Staging in an intercalation compound, with V₄, V₅, V₆, V₇, V₈, W and μ

Each gallery of an infinite layered host is empty or full, n = 0 or 1, and full galleries must be at least 4 apart. The energy is the sum over i of w = V₄nᵢ₋₄nᵢ + V₅nᵢ₋₅nᵢ + V₆nᵢ₋₆nᵢ + V₇nᵢ₋₇nᵢ + V₈nᵢ₋₈nᵢ + Wnᵢ₋₈nᵢ₋₄nᵢ − μnᵢ. Bound the least energy per gallery, E₀, over all sequences, for (V₄, V₅, V₆, V₇, V₈, W, μ) = (1, 6, 3, 3, 3, 4, 4), (1, 1, 1, −1, −2, 2, 4) and (9, 5, −1, 5, −2, 5, 2).

A sequence is a walk v → v′ on 19 states, the last eight symbols, and w(x) is the cost of appending x, with × if that is forbidden. For any function u, u(v′) − u(v) telescopes, so E₀ ≥ min [w + u(v′) − u(v)] over all steps. Any cycle's mean cost is an upper bound, and the best u reaches the minimum mean cycle.

For (1, 6, 3, 3, 3, 4, 4), no step is cheaper than appending 1 to 00000000, so E₀ ≥ −4.

v | w(0) | w(1)
00000000 | 0 | −4
00000001 | 0 | ×
00000010 | 0 | ×
00000100 | 0 | ×
00001000 | 0 | −3
00010000 | 0 | 2
00010001 | 0 | ×
00100000 | 0 | −1
00100001 | 0 | ×
00100010 | 0 | ×
01000000 | 0 | −1
01000001 | 0 | ×
01000010 | 0 | ×
01000100 | 0 | ×
10000000 | 0 | −1
10000001 | 0 | ×
10000010 | 0 | ×
10000100 | 0 | ×
10001000 | 0 | 4

Write the state as abdegmqr. A linear program finds the best polynomial u of each degree.
Karp's algorithm finds the cycle (0000000010001), which gives E₀ ≤ −7/13. Gaps are relative to the full range of the energy per gallery, from the minimum to the maximum mean cycle, 20/13.
Degree 1, 8 coefficients: u = (4g + 8m + 12q + 16r)/5 gives E₀ ≥ −4/5, a gap of 17%.
Degree 2, 18 coefficients: u = (7a + 14b + 21d + 28e + 24g + 31m + 38q + 45r + 4ag − 57am − 25aq − 32ar − 3bm − 64bq − 32br − 10dq − 71dr − 17er)/13 gives E₀ ≥ −7/13. Then no excess Δ = w + u(v′) − u(v) + 7/13 is negative:

v | u | Δ(0) | Δ(1)
00000000 | 0 | 7/13 | 0
00000001 | 45/13 | 0 | ×
00000010 | 38/13 | 0 | ×
00000100 | 31/13 | 0 | ×
00001000 | 24/13 | 11/13 | 0
00010000 | 28/13 | 0 | 0
00010001 | 56/13 | 0 | ×
00100000 | 21/13 | 0 | 0
00100001 | −5/13 | 0 | ×
00100010 | 49/13 | 0 | ×
01000000 | 14/13 | 0 | 0
01000001 | 27/13 | 0 | ×
01000010 | −12/13 | 0 | ×
01000100 | 42/13 | 0 | ×
10000000 | 7/13 | 0 | 32/13
10000001 | 20/13 | 25/13 | ×
10000010 | 20/13 | 18/13 | ×
10000100 | −19/13 | 50/13 | ×
10001000 | 35/13 | 0 | 80/13

Δ vanishes along 00010001 → 00100010 → 01000100 → 10001000 → 00010000 → 00100000 → 01000000 → 10000000 → 00000000 → 00000001 → 00000010 → 00000100 → 00001000 → 00010001, which repeats (0000000010001), with spacings 9 and 4, so E₀ = (V₄ − 2μ)/13 = −7/13. No other cycle ties. A cheapest fault, …(0000000010001) 00000000010001 (0000000010001)…, pays 7/13 on 00000000 → 00000000. Now vary μ alone. As E₀ is concave, certificates at the crossings and limits (not shown) prove the whole table.

a ground state | E₀ | range
(0) | 0 | μ ≤ 0
(000000001) | −μ/9 | 0 ≤ μ ≤ 9/5
(0000000010001) | (1 − 2μ)/13 | 9/5 ≤ μ ≤ 7
(0000010001) | (2 − μ)/5 | 7 ≤ μ ≤ 17
(000010001) | (7 − 2μ)/9 | 17 ≤ μ ≤ 44
(0001) | (8 − μ)/4 | μ ≥ 44

For (1, 1, 1, −1, −2, 2, 4), no step is cheaper than appending 1 to 10000000, so E₀ ≥ −2 − 4 = −6.

v | w(0) | w(1)
00000000 | 0 | −4
00000001 | 0 | ×
00000010 | 0 | ×
00000100 | 0 | ×
00001000 | 0 | −3
00010000 | 0 | −3
00010001 | 0 | ×
00100000 | 0 | −3
00100001 | 0 | ×
00100010 | 0 | ×
01000000 | 0 | −5
01000001 | 0 | ×
01000010 | 0 | ×
01000100 | 0 | ×
10000000 | 0 | −6
10000001 | 0 | ×
10000010 | 0 | ×
10000100 | 0 | ×
10001000 | 0 | −3

Karp's algorithm finds the cycle (0001), which gives E₀ ≤ −3/4. Gaps are relative to the full range, 3/4.
Degree 1, 8 coefficients: u = (6g + 12m + 18q + 24r)/5 gives E₀ ≥ −6/5, a gap of 60%.
Degree 2, 18 coefficients: u = (3e + 6g + 9m + 12q + 15r + 6ag + 6am + 3aq + 5ar + 3bm + 3bq − 6a − 3b − 3er)/4 gives E₀ ≥ −3/4. Then no excess Δ = w + u(v′) − u(v) + 3/4 is negative:

v | u | Δ(0) | Δ(1)
00000000 | 0 | 3/4 | 1/2
00000001 | 15/4 | 0 | ×
00000010 | 3 | 0 | ×
00000100 | 9/4 | 0 | ×
00001000 | 3/2 | 0 | 0
00010000 | 3/4 | 0 | 3/4
00010001 | 15/4 | 0 | ×
00100000 | 0 | 0 | 3/4
00100001 | 15/4 | 0 | ×
00100010 | 3 | 0 | ×
01000000 | −3/4 | 0 | 0
01000001 | 3 | 0 | ×
01000010 | 3 | 0 | ×
01000100 | 9/4 | 0 | ×
10000000 | −3/2 | 9/4 | 0
10000001 | 7/2 | 1/4 | ×
10000010 | 9/4 | 3/4 | ×
10000100 | 9/4 | 0 | ×
10001000 | 3/2 | 0 | 0

Δ vanishes along 00010001 → 00100010 → 01000100 → 10001000 → 00010001, which repeats (0001), which is stage 4, so E₀ = (V₄ + V₈ + W − μ)/4 = −3/4. Other cycles, such as (00000001) and (000000010001), have no excess either. In all, 14 steps on 12 states lie on such cycles. The largest eigenvalue of their adjacency matrix is the root 1.1278 of x⁸ − x⁴ − 1, whose logarithm, 0.120, is the residual entropy per gallery. Now vary V₈ alone.

a ground state | E₀ | range
(0001) | (V₈ − 1)/4 | V₈ ≤ −2
(000000010001) | (V₈ − 7)/12 | −2 ≤ V₈ ≤ −19/11
(00000010001) | −8/11 | V₈ ≥ −19/11

For (9, 5, −1, 5, −2, 5, 2), no step is cheaper than appending 1 to 10000000, so E₀ ≥ −2 − 2 = −4.

v | w(0) | w(1)
00000000 | 0 | −2
00000001 | 0 | ×
00000010 | 0 | ×
00000100 | 0 | ×
00001000 | 0 | 7
00010000 | 0 | 3
00010001 | 0 | ×
00100000 | 0 | −3
00100001 | 0 | ×
00100010 | 0 | ×
01000000 | 0 | 3
01000001 | 0 | ×
01000010 | 0 | ×
01000100 | 0 | ×
10000000 | 0 | −4
10000001 | 0 | ×
10000010 | 0 | ×
10000100 | 0 | ×
10001000 | 0 | 10

Karp's algorithm finds the cycle (000001), which gives E₀ ≤ −1/2. Gaps are relative to the full range, 3.
Degree 1, 8 coefficients: u = (4m + 8q + 11r − 5a − 5b − 5d − 4e)/5 gives E₀ ≥ −4/5, a gap of 10%.
Degree 2, 18 coefficients: u = (m + 2q + 3r + 3ag + 2am + 4aq + 2bm + bq + 3br + dq − 4a − 3b − 2d − e)/2 gives E₀ ≥ −1/2. Then no excess Δ = w + u(v′) − u(v) + 1/2 is negative:

v | u | Δ(0) | Δ(1)
00000000 | 0 | 1/2 | 0
00000001 | 3/2 | 0 | ×
00000010 | 1 | 0 | ×
00000100 | 1/2 | 0 | ×
00001000 | 0 | 0 | 17/2
00010000 | −1/2 | 0 | 9/2
00010001 | 1 | 0 | ×
00100000 | −1 | 0 | 0
00100001 | 1/2 | 0 | ×
00100010 | 1/2 | 0 | ×
01000000 | −3/2 | 0 | 9/2
01000001 | 3/2 | 0 | ×
01000010 | 0 | 0 | ×
01000100 | 0 | 0 | ×
10000000 | −2 | 5/2 | 0
10000001 | −1/2 | 2 | ×
10000010 | 1 | 0 | ×
10000100 | −1/2 | 1 | ×
10001000 | −1/2 | 1/2 | 12

Δ vanishes along 01000001 → 10000010 → 00000100 → 00001000 → 00010000 → 00100000 → 01000001, which repeats (000001), which is stage 6, so E₀ = (V₆ − μ)/6 = −1/2. Other cycles, such as (00000001), have no excess either. In all, 11 steps on 10 states lie on such cycles. The largest eigenvalue of their adjacency matrix is the root 1.1049 of x⁸ − x² − 1, whose logarithm, 0.100, is the residual entropy per gallery. Now vary μ alone.

a ground state | E₀ | range
(0) | 0 | μ ≤ −2
(00000001) | (−2 − μ)/8 | −2 ≤ μ ≤ 2
(000001) | (−1 − μ)/6 | 2 ≤ μ ≤ 29
(0000010001) | (4 − μ)/5 | 29 ≤ μ ≤ 34
(000010001) | (14 − 2μ)/9 | 34 ≤ μ ≤ 52
(0001) | (12 − μ)/4 | μ ≥ 52